Charge transfer with five strictly correlated electrons on 9 sites of a square lattice

A finite lattice model has five electrons, at most one per site. The sites are A (1,0), B (0,1), C (1,1), D (2,1), E (4,0), F (5,0), G (6,0), H (7,0), J (4,1):

    A     E F G H
  B C D   J

The Coulomb pair energy 36/r is rounded to w = 36, 25, 18, 16, 12, 11, 9, 9, 7, 7, 6, 6, 5 at squared distances r² = 1, 2, 4, 5, 9, 10, 16, 17, 25, 26, 36, 37, 50. For 0 ≤ x ≤ 0.9 the mean occupations are ρ = A 1 − x, B 0.9, C 1 − x, D 0.9, E 0.4, F 0.2, G 0.1 + x, H 0.1 + x, J 0.4. A plan is a mixture of configurations (lists of occupied sites) with these means, and V(x) is the least mean repulsion of any plan.

The pair energies are
   B  C  D  E  F  G  H  J
A 25 36 25 12  9  7  6 11
B    36 18  9  7  6  5  9
C       36 11  9  7  6 12
D          16 11  9  7 18
E             36 18 12 36
F                36 18 25
G                   36 16
H                      11

Lower bounds. For a potential u on the sites, let c be the least of repulsion minus summed u over the 126 configurations. Averaging over a plan gives V(x) ≥ c + Σ u_i ρ_i(x), a line of slope u_G + u_H − u_A − u_C. Each u below is optimal at the stated x, and a configuration that attains c is in brackets.
1. At x = 0, u = (68, 58, 91, 70, 35, 23, 9, 0, 37) has c = 224 − 322 = −98 (ABCDE) and Σuρ = 308.5 − 150x, so V ≥ 210.5 − 150x.
2. At x = 0.9, u = (4, 0, 22, 13, 3, 20, 26, 4, 2) has c = 153 − 63 = 90 (ABDFG) and Σuρ = 46.7 + 4x, so V ≥ 136.7 + 4x.
3. Lines 1 and 2 cross at x ≈ 0.48, where u = (12, 8, 34, 22, 7, 4, 10, 0, 7) has c = 131 − 46 = 85 (ABDFH) and Σuρ = 80.4 − 36x, so V ≥ 165.4 − 36x.
4. Lines 1 and 3 cross at x ≈ 0.40, where u = (60, 49, 81, 60, 28, 24, 10, 0, 27) has c = 212 − 274 = −62 (ABCDF) and Σuρ = 266.9 − 131x, so V ≥ 204.9 − 131x.
5. Lines 2 and 3 cross at x ≈ 0.72, where u = (9, 8, 30, 21, 1, 9, 22, 0, 0) has c = 145 − 61 = 84 (ABDEG) and Σuρ = 69.5 − 17x, so V ≥ 153.5 − 17x.
6. Lines 1 and 4 cross at x ≈ 0.29, where u = (68, 57, 90, 69, 35, 23, 9, 0, 36) has c = 224 − 319 = −95 (ABCDE) and Σuρ = 305.3 − 149x, so V ≥ 210.3 − 149x.
7. Lines 3 and 4 cross at x ≈ 0.42, where u = (27, 17, 49, 28, 8, 5, 10, 0, 8) has c = 165 − 111 = 54 (ABCGJ) and Σuρ = 124.9 − 66x, so V ≥ 178.9 − 66x.
8. Lines 3 and 5 cross at x ≈ 0.63, where u = (9, 8, 30, 21, 8, 4, 10, 0, 7) has c = 145 − 56 = 89 (ABDEG) and Σuρ = 72.9 − 29x, so V ≥ 161.9 − 29x.

Upper bounds. At both ends, and wherever the highest line changes, a plan attains it:
x = 0: 0.4 ABCDE + 0.2 ABCDF + 0.2 ABCDJ + 0.1 ABCGJ + 0.1 ACDHJ costs 0.4·224 + 0.2·212 + 0.2·226 + 0.1·165 + 0.1·168 = 210.5.
Lines 1 and 6, x = 0.2: 0.2 ABCDE + 0.2 ABCDF + 0.2 BCDEH + 0.1 ABCGJ + 0.1 ABDGJ + 0.1 ABDHJ + 0.1 ACDGJ costs 0.2·224 + 0.2·212 + 0.2·156 + 0.1·165 + 0.1·144 + 0.1·135 + 0.1·177 = 180.5.
Lines 6 and 4, x = 5.4/18 = 0.3: 0.3 ABDGJ + 0.3 BCDEH + 0.2 ABCDF + 0.1 ABCGJ + 0.1 ACDEH costs 0.3·144 + 0.3·156 + 0.2·212 + 0.1·165 + 0.1·167 = 165.6.
Lines 4 and 7, x = 26/65 = 0.4: 0.3 ABDGJ + 0.3 BCDEH + 0.1 ABCGJ + 0.1 ABDFH + 0.1 ACDFH + 0.1 BCDEG costs 0.3·144 + 0.3·156 + 0.1·165 + 0.1·131 + 0.1·163 + 0.1·166 = 152.5.
Lines 7 and 3, x = 13.5/30 = 0.45: 0.3 ABDGJ + 0.25 BCDEH + 0.15 ABDFH + 0.15 BCDEG + 0.1 ACGHJ + 0.05 BCDFH costs 0.3·144 + 0.25·156 + 0.15·131 + 0.15·166 + 0.1·148 + 0.05·153 = 149.2.
Lines 3 and 8, x = 3.5/7 = 0.5: 0.3 ABDGJ + 0.2 ABDFH + 0.2 BCDEH + 0.1 BCDEG + 0.1 BCGHJ + 0.1 CDEGH costs 0.3·144 + 0.2·131 + 0.2·156 + 0.1·166 + 0.1·144 + 0.1·158 = 147.4.
Lines 8 and 5, x = 8.4/12 = 0.7: 0.3 BDGHJ + 0.2 ABDFH + 0.1 ABDEG + 0.1 BCDEG + 0.1 BCGHJ + 0.1 BDEGH + 0.1 CDEGH costs 0.3·135 + 0.2·131 + 0.1·145 + 0.1·166 + 0.1·144 + 0.1·136 + 0.1·158 = 141.6.
Lines 5 and 2, x = 16.8/21 = 0.8: 0.3 BDEGH + 0.3 BDGHJ + 0.1 ABDFG + 0.1 ABDFH + 0.1 BCGHJ + 0.1 CDEGH costs 0.3·136 + 0.3·135 + 0.1·153 + 0.1·131 + 0.1·144 + 0.1·158 = 139.9.
x = 0.9: 0.4 BDEGH + 0.3 BDGHJ + 0.2 BDFGH + 0.1 ACGHJ costs 0.4·136 + 0.3·135 + 0.2·153 + 0.1·148 = 140.3.
Mixing neighbouring plans attains it in between, so V is exact throughout. Its greatest sag below its end-to-end chord is 26.8, and relative to that the largest gap was 36% with 2 lines, 7.2% with 3, 6.5% with 4, 3.8% with 5 or 6 and 3.3% with 7.

At a kink two potentials are optimal, so their difference stops a combination of counts n from fluctuating:
x | slope | in every optimal plan
0.2 | −150 → −149 | n(BCDJ) = 3
0.3 | −149 → −131 | 10n(FG) + 9n(H) + 2n(E) + n(AB) = 12, and also n(ABE) = 2
0.4 | −131 → −66 | 32n(GH) + 13n(FJ) + 12n(E) − n(A) = 44, and also n(AE) = 1
0.45 | −66 → −36 | n(GH) − 5n(D) − 8n(B) − 14n(AC) = −26, and also n(ABC) = 2
0.5 | −36 → −29 | n(E) − n(D) − 3n(A) − 4n(C) = −4, and also n(AC) = 1
0.7 | −29 → −17 | 12n(G) + 5n(F) − 7n(EJ) = 5, and also n(FG) = 1
0.8 | −17 → 4 | 19n(F) + 12n(GH) + 10n(EJ) + 3n(A) = 34, and also n(AEJ) = 1
For any bias b between −131 and −66, V(x) − bx is least at x = 0.4.